LiHe⁴⁺ at a bond length of 2: from a local energy fitted at a few configurations to a proof

An electron moves around two fixed nuclei on the z axis: A, of charge 3, at z = −1, and B, of charge 2, at z = 1. Its distances are a from A and b from B. E is the ground-state energy. In atomic units, without the constant Coulomb energy between A and B,
  H = −∇²/2 + V, with V = −3/a − 2/b.
A large variational calculation gives E ≈ −5.50937 (computed), and the continuum starts at 0. The task is to prove a lower bound without a basis set.

The configurations are |a − b| ≤ 2 ≤ a + b. Let c = (a² + b² − 4)/(2ab), the cosine of the angle between the directions to A and B. The lowest state is unique and has no nodes, so it is a function of a and b. With Δ = ∇²,
  |∇a|² = 1, |∇b|² = 1, ∇a·∇b = c, Δa = 2/a, Δb = 2/b.

The local energy of φ = exp(−S) is
  W = Hφ/φ = V + ΔS/2 − |∇S|²/2.
For any state ψ of this form, integration by parts gives ⟨ψ|H − W|ψ⟩ = ∫|∇ψ − ψ∇φ/φ|²/2 ≥ 0, so E ≥ inf W (Barta's inequality). Here S must be finite inside the region. It may have cusps, but no kink across a surface, which would add a delta function to W. It is easy to choose the coefficients that maximize the lowest W on a sample of configurations, but that proves nothing, since the optimum tends to push W down wherever it is not sampled. So minimize W numerically to find a counterexample, a simple configuration where W is lower, add it to the sample, and optimize again. The coefficients are rounded one at a time, optimizing the rest again. Rounding can lower W a little. The final bound is a round number just below inf W, and its gap to E comes from the printed numbers. Where W can diverge, the constraint is that its leading coefficient is not negative. Limits are for ε → 0⁺.

Take S = αa + βb + γ ln(3 − a + b) + δ(a − b)³ + η/(a + b), for which
  ∂S/∂a = α + 3δ(a − b)² − γ/(3 − a + b) − η/(a + b)²,
  ∂S/∂b = β − 3δ(a − b)² + γ/(3 − a + b) − η/(a + b)²,
  ΔS = 2α/a + 6δ(a − b)²/a + 2β/b − 6δ(a − b)²/b + 12δ(a − b) − 12δc(a − b) − 2γ/(a(3 − a + b)) + 2γ/(b(3 − a + b)) − 2γ/(3 − a + b)² + 2γc/(3 − a + b)² − 2η/(a(a + b)²) − 2η/(b(a + b)²) + 4η/(a + b)³ + 4ηc/(a + b)³.
The last three terms of S were picked by scanning about 40 simple ones, with constants sized from the variational wave function. That scan already optimized S over all configurations, and proved E ≥ −5.547 with
  S = 3.916a − 0.769b + 3.9 ln(3 − a + b) − 0.008(a − b)³ + 0.16/(a + b).
Here the coefficients are found again from a sample, and the known optimum's gap to E sets how finely to round, and when to stop.

Begin with a sample of typical configurations, drawn at random from the variational wave function and moved to the nearest points of a coarse grid:
  a = 0.3, b = 2.1 (on the side of A): W ≈ −10.9524 + 3.33333α + 0.47619β − 0.621418γ + 21.2571δ − 0.459289η − (0.707107α + 0.280598β − 0.088856γ + 4.14567δ − 0.171477η)² − (0.649049β + 0.135219γ − 6.30876δ − 0.112682η)²
  a = 0.14, b = 1.94 (on the side of A): W ≈ −22.4595 + 7.14286α + 0.515464β − 1.44143γ + 49.3078δ − 1.63659η − (0.707107α − 0.282218β − 0.206109γ + 9.61624δ − 0.0982084η)² − (0.648346β + 0.135072γ − 6.30193δ − 0.149858η)²
  a = 0.06, b = 2.02 (on the side of A): W ≈ −50.9901 + 16.66667α + 0.4950495β − 3.286969γ + 178.6899δ − 3.667477η − (0.7071068α + 0.245037β − 0.09315923γ + 5.325262δ − 0.2200776η)² − (0.6632924β + 0.1337283γ − 7.644313δ − 0.1533128η)²
  a = 0.4, b = 2 (on the side of A): W ≈ −8.5 + 2.5α + 0.5β − 0.477316γ + 6.72δ − 0.36169η − (0.707107α + 0.0707107β − 0.138347γ + 4.88752δ − 0.135038η)² − (0.703562β + 0.152948γ − 5.40336δ − 0.122146η)²
  a = 0.6, b = 2.2 (on the side of A): W ≈ −5.9091 + 1.6667α + 0.45455β − 0.28928γ + 4.0727δ − 0.13804η − (0.70711α + 0.32141β − 0.083847γ + 2.9621δ − 0.13119η)² − (0.62984β + 0.13692γ − 4.8371δ − 0.080336η)²
  a = 0.15, b = 2.05 (on the side of A): W ≈ −20.97561 + 6.666667α + 0.4878049β − 1.287404γ + 59.6878δ − 1.22165η − (0.7071068α + 0.2586976β − 0.09151208γ + 4.856271δ − 0.1995464η)² − (0.6580848β + 0.134303γ − 7.127058δ − 0.1359679η)²
  a = 0.5, b = 2.3 (on the side of A): W ≈ −6.86957 + 2α + 0.434783β − 0.340429γ + 11.6452δ − 0.158448η − (0.707107α + 0.473454β − 0.0486776γ + 2.2711δ − 0.150582η)² − (0.525206β + 0.109418γ − 5.105δ − 0.0669905η)²
  a = 0.4, b = 2.4 (on the axis, on the side of A): W ≈ −8.33333 + 2.5α + 0.416667β − 0.416667γ + 25δ − 0.189808η − (0.707107α + 0.707107β − 0.180384η)²
  a = 0.45, b = 2.35 (on the side of A): W ≈ −7.51773 + 2.22222α + 0.425532β − 0.374352γ + 17.356δ − 0.172308η − (0.707107α + 0.576718β − 0.0266099γ + 1.41211δ − 0.163753η)² − (0.409141β + 0.0834981γ − 4.43099δ − 0.0521863η)²
  a = 0.34, b = 1.74 (on the side of A): W ≈ −9.97295 + 2.94118α + 0.574713β − 0.626889γ − 0.567951δ − 0.751349η − (0.707107α − 0.512043β − 0.277079γ + 7.1686δ − 0.0450869η)² − (0.48766β + 0.110832γ − 2.86744δ − 0.112717η)²
The last four were added one at a time, because the fits to smaller samples gave huge coefficients.

Round 1. The best coefficients for the sample are about η = 1.1, δ = 1, γ = −265.8, β = 64.898 and α = −61.723, and the lowest W in it is then −4.771. That is above the computed E, so W must be lower somewhere else.
A counterexample is a = 2 + ε, b = ε (at B), where
  εW → β + γ − 12δ − η/4 − 2.
With these coefficients that is −220, so W → −∞. Add it to the sample.

Round 2. The best coefficients for the sample are about η = −0.49, δ = −0.021, γ = 2.4, β = −0.752 and α = 3.628, and the lowest W in it is then −5.512.
A counterexample is a = 1.975, b = 0.025 (between A and B, on the side of B), where
  W ≈ −81.5 + 0.506α + 40β + 35.8γ − 427δ − 10.1η − (0.707α − 0.707β − 1.35γ + 16.1δ)².
With these coefficients that is −10.14. Add it to the sample.

Round 3. The best coefficients for the sample are about η = −0.49, δ = −0.022, γ = 2.6, β = −0.803 and α = 3.68, and the lowest W in it is then −5.514.
A counterexample is a = 1.9, b = 0.1 (between A and B, on the side of B), where
  W ≈ −21.58 + 0.5263α + 10β + 6.506γ − 70.48δ − 2.632η − (0.7071α − 0.7071β − 1.179γ + 13.75δ)².
With these coefficients that is −7.96. Add it to the sample.

Round 4. The best coefficients for the sample are about η = −0.49, δ = −0.024, γ = 3.3, β = −0.9643 and α = 3.843, and the lowest W in it is then −5.521.
A counterexample is a = 1.9, b = 0.2 (on the side of B), where
  W ≈ −11.579 + 0.52632α + 5β + 2.5771γ − 23.889δ − 1.1366η − (0.70711α − 0.32564β − 0.79442γ + 8.9539δ − 0.0865η)² − (0.62766β + 0.48282γ − 5.4418δ − 0.14233η)².
With these coefficients that is −6.212. Add it to the sample.

Round 5. The best coefficients for the sample are about η = −0.15, δ = −0.018, γ = 4, β = −0.967 and α = 3.983, and the lowest W in it is then −5.531.
A counterexample is a = 1.8, b = 0.2 (between A and B, on the side of B), where
  W ≈ −11.6667 + 0.555556α + 5β + 2.1542γ − 14.9333δ − 1.38889η − (0.707107α − 0.707107β − 1.01015γ + 10.8612δ)².
With these coefficients that is −5.737. Add it to the sample.

Round 6. The best coefficients for the sample are about η = 0.17, δ = −0.0082, γ = 3.97, β = −0.783 and α = 3.933, and the lowest W in it is then −5.544.
A counterexample is a = ε, b = 2 + ε (at A), where
  εW → α − γ/5 + 12δ − η/4 − 3.
With these coefficients that is −0.0019, so W → −∞. Add it to the sample.

Round 7. The best coefficients for the sample are about η = 0.16, δ = −0.0084, γ = 3.97, β = −0.788 and α = 3.936, and the lowest W in it is then −5.545.
No configuration is much lower now. With S = 3.936a − 0.788b + 3.97 ln(3 − a + b) − 0.0084(a − b)³ + 0.16/(a + b), the inequality W ≥ −5.548, with its denominators cleared, was verified rigorously for all configurations by Bernstein subdivision. That proves E ≥ −5.548, which leaves a gap of 0.039 to the computed E. This bound is worse than the −5.547 that the scan had already proved. Without rounding, the lowest W in the sample could reach −5.544 (computed). So no coefficients can give more than about that, and the rest of the gap needs more terms.